Ground-state positivity for the Ising model in a tilted field on an open chain of three sites

Each site has a spin ½ with Pauli matrices X, Y, Z, and a string is a product of these. Without a trial state, bound ⟨O⟩ from below in every ground state, for
  (a) H = 2Z₁Z₂ + 2Z₂Z₃ − 5X₁ − 3X₂ − 5X₃ − Z₁ − Z₂ − Z₃
    O = X₃
  (b) H = −Z₁Z₂ − 2Z₂Z₃ − X₁ − X₂ − X₃ − 2Z₁ − Z₂ − Z₃
    O = Z₁
  (c) H = −Z₁Z₂ − Z₂Z₃ − 5X₁ − X₂ − 5X₃ − Z₁ − 2Z₂ − Z₃
    O = X₂
  (d) H = −Z₁Z₂ − Z₂Z₃ − X₁ − X₂ − X₃ − Z₁ − 2Z₂ − Z₃
    O = X₃

Lower bounds are rounded down. Percentages come from the rounded numbers as printed.

(a) No operator A can lower a ground state's energy E₀, so ⟨A†[H, A]⟩ = ⟨A†(H − E₀)A⟩ ≥ 0. Write Re for the Hermitian part. Squares have nonnegative means in any state. A commutator with H has mean 0 in any eigenstate. Take
  A₁ = 6Z₃ − 5iY₃
    [H, A₁] = −20Z₂X₃ + 60iY₃ − 50Z₃ + 10X₃
    Re(A₁†[H, A₁]) = −600 − 100Z₂Z₃ + 610X₃ + 50Z₃
  A₂ = 5X₃ + 7Z₂Z₃ − Z₃ − 10iZ₂Y₃
    A₂†A₂ = 175 + 100Z₂Z₃ − 14Z₂ − 140X₃ + 20Z₂X₃
  i[H, Y₃]/2 = 2Z₂X₃ + 5Z₃ − X₃, whose mean is 0
Let W = Re(A₁†[H, A₁]) + A₂†A₂ − 10(i[H, Y₃]/2), and compare it with O term by term:
operator | coefficient in W | in 480·O
X₃ | 610 − 140 − 10·(−1) = 480 | 480
Z₂Z₃ | −100 + 100 = 0 | 0
Z₃ | 50 − 10·5 = 0 | 0
Z₂ | −14 | 0
Z₂X₃ | 20 − 10·2 = 0 | 0
1 | −600 + 175 = −425 | 0
So 480·O = W + 425 + 14Z₂. As ⟨W⟩ ≥ 0 and no string's mean exceeds 1 in size, ⟨O⟩ ≥ (425 − 14)/480 = 137/160 ≥ 0.8562.

Numerically (uncertified) the mean is 0.961, of which the bound proves 89%.

(b) Take
  A₁ = 2Y₁ − 2iX₁ + iZ₁
    [H, A₁] = 4iX₁Z₂ − 4Y₁Z₂ − 4iZ₁ − 10Y₁ + 8iX₁
    Re(A₁†[H, A₁]) = −40 + 16Z₁Z₂ − 16Z₂ + 18X₁ + 36Z₁ + 4X₁Z₂
  A₂ = 3 − 5Z₁ − 7Z₁Z₂ + 3X₁ + 7Z₂
    A₂² = 141 − 128Z₁ − 112Z₁Z₂ + 18X₁ + 112Z₂ + 42X₁Z₂
  i[H, Y₁]/2 = −X₁Z₂ + Z₁ − 2X₁, whose mean is 0
Let W = 7Re(A₁†[H, A₁]) + A₂² + 72(i[H, Y₁]/2):
operator | in W | in 196·O
Z₁ | 7·36 − 128 + 72 = 196 | 196
Z₁Z₂ | 7·16 − 112 = 0 | 0
Z₂ | 7·(−16) + 112 = 0 | 0
X₁ | 7·18 + 18 + 72·(−2) = 0 | 0
X₁Z₂ | 7·4 + 42 + 72·(−1) = −2 | 0
1 | 7·(−40) + 141 = −139 | 0
So 196·O = W + 139 + 2X₁Z₂. Thus ⟨O⟩ ≥ (139 − 2)/196 = 137/196 ≥ 0.6989.

Numerically the mean is 0.947, of which the bound proves 74%.

(c) Take
  A₁ = Y₂ + 4iZ₂
    [H, A₁] = 2iZ₁X₂ + 2iX₂Z₃ − 2iZ₂ − 8Y₂ + 4iX₂
    Re(A₁†[H, A₁]) = −16 + 2Z₁Z₂ + 2Z₂Z₃ + 34X₂ + 4Z₂
  i[H, Y₂]/2 = −Z₁X₂ − X₂Z₃ + Z₂ − 2X₂, whose mean is 0
Let W = 7Re(A₁†[H, A₁]) − (i[H, Y₂]/2):
operator | in W | in 240·O
X₂ | 7·34 + 2 = 240 | 240
Z₁Z₂ | 7·2 = 14 | 0
Z₂Z₃ | 7·2 = 14 | 0
Z₂ | 7·4 − 1 = 27 | 0
Z₁X₂ | 1 | 0
X₂Z₃ | 1 | 0
1 | 7·(−16) = −112 | 0
So 240·O = W + 112 − 14Z₁Z₂ − 14Z₂Z₃ − 27Z₂ − Z₁X₂ − X₂Z₃. Thus ⟨O⟩ ≥ (112 − 14 − 14 − 27 − 1 − 1)/240 = 11/48 ≥ 0.2291.

Numerically the mean is 0.370, of which the bound proves 62%.

(d) Take
  A₁ = 11Z₃ − 5iY₃
    [H, A₁] = 10Z₂X₃ + 22iY₃ − 10Z₃ + 10X₃
    Re(A₁†[H, A₁]) = −220 + 50Z₂Z₃ + 292X₃ + 50Z₃
  A₂ = 6 − 4Z₂Z₃ − 3Z₃ + 2iZ₂Y₃
    A₂†A₂ = 65 − 48Z₂Z₃ − 36Z₃ + 24Z₂ − 16X₃ − 12Z₂X₃
  i[H, Y₃]/2 = −Z₂X₃ + Z₃ − X₃, whose mean is 0
Let W = Re(A₁†[H, A₁]) + A₂†A₂ − 12(i[H, Y₃]/2):
operator | in W | in 288·O
X₃ | 292 − 16 − 12·(−1) = 288 | 288
Z₂Z₃ | 50 − 48 = 2 | 0
Z₃ | 50 − 36 − 12 = 2 | 0
Z₂ | 24 | 0
Z₂X₃ | −12 − 12·(−1) = 0 | 0
1 | −220 + 65 = −155 | 0
So 288·O = W + 155 − 2Z₂Z₃ − 2Z₃ − 24Z₂. Thus ⟨O⟩ ≥ (155 − 2 − 2 − 24)/288 = 127/288 ≥ 0.4409.

Numerically the mean is 0.456, of which the bound proves 97%.